Twelve spin-polarized electrons in a two-dimensional parabolic dot

N = 12 spin-polarized electrons have H = Σ½(pᵢ² + rᵢ²) + ΣV(rᵢⱼ) on ℝ², in oscillator units, with V = 4/r for each of 66 pair distances r. The ratio of the oscillator length to the effective Bohr radius is thus 4. E is the ground-state energy.

Bounds are rounded outwards (lower ones down, upper ones up), and the constants in the tangent and Onsager bounds in the safe direction. Gaps come from the printed numbers.

Filling shells gives 1 × 1 + 2 × 2 + 3 × 3 + 4 × 4 + 2 × 5 = 40 for V = 0, of which 39 is internal. Keeping fractions x of the internal kinetic energy and y of the trap leaves 39√(xy).

Tangent: convexity in r² gives 1/r ≥ 3/(2 × 3.95) − r²/(2 × 3.95³). Over 66 pairs that uses 12 × 4/3.95³ ≤ 0.77885 of the trap, so E ≥ 1 + 39√0.22115 + 396/3.95, at least 119.59.

Pairs: give them 0.3 of the kinetic energy and 0.86 of the trap, as 0.6p²/12 + 0.86r²/24 + 4/r each. Its levels are certified to be at least 1.6466 in odd states. So E ≥ 1 + 39√(0.7 × 0.14) + 66 × 1.6466 ≥ 121.88. Giving them everything, as Hall and Post do, yields 120.30.

Onsager: centre a countercharge 12 on the centre of mass, ρ = 0, with surface density ∝ √(5.25² − ρ²). In the plane its potential is at least 9π(1 − ρ²/55.125)/5.25, and its self-energy is 43.2π/5.25. Spreading each electron on a sphere of radius 5.25/√36 costs at most √36/5.25. As field energy is positive, ΣV + 0.78159 × ½Σρᵢ² ≥ 4 × (38.776 − 13.715) up to rounding, so E ≥ 1 + 39√0.21841 + 100.244, at least 119.47.

From above, average the C(5, 2) determinants of least quanta at internal frequency Ω. By relative quanta q, with 1/r in units of √(πΩ/2):
q | pairs | ⟨1/r⟩ | product
1 | 951/32 | 1/2 | 14.859
3 | 753/32 | 3/8 | 8.824
5 | 345/32 | 5/16 | 3.369
7 | 63/32 | 35/128 | 0.538
The sum is 27.590, so the energy is 1 + 19.5(Ω + 1/Ω) + 138.316√Ω, and Ω = 0.39 gives E ≤ 144.99.

Relative to the shift 144.99 − 40, the gaps are 24% for the tangent, 22% for pairs and 24% for Onsager, so 121.88 ≤ E ≤ 144.99.

For other N:
N | free | tangent point | tangent bound | radius | Onsager | Ω | upper
6 | 14 | 3.2 | 35.84 | 4.35 | 31.66 | 0.45 | 41.71
11 | 35 | 3.85 | 102.98 | 5.1 | 101.49 | 0.39 | 124.24
13 | 45 | 4.05 | 137.06 | 5.35 | 138.60 | 0.38 | 166.84
24 | 112 | 4.85 | 386.63 | 6.4 | 423.76 | 0.33 | 484.71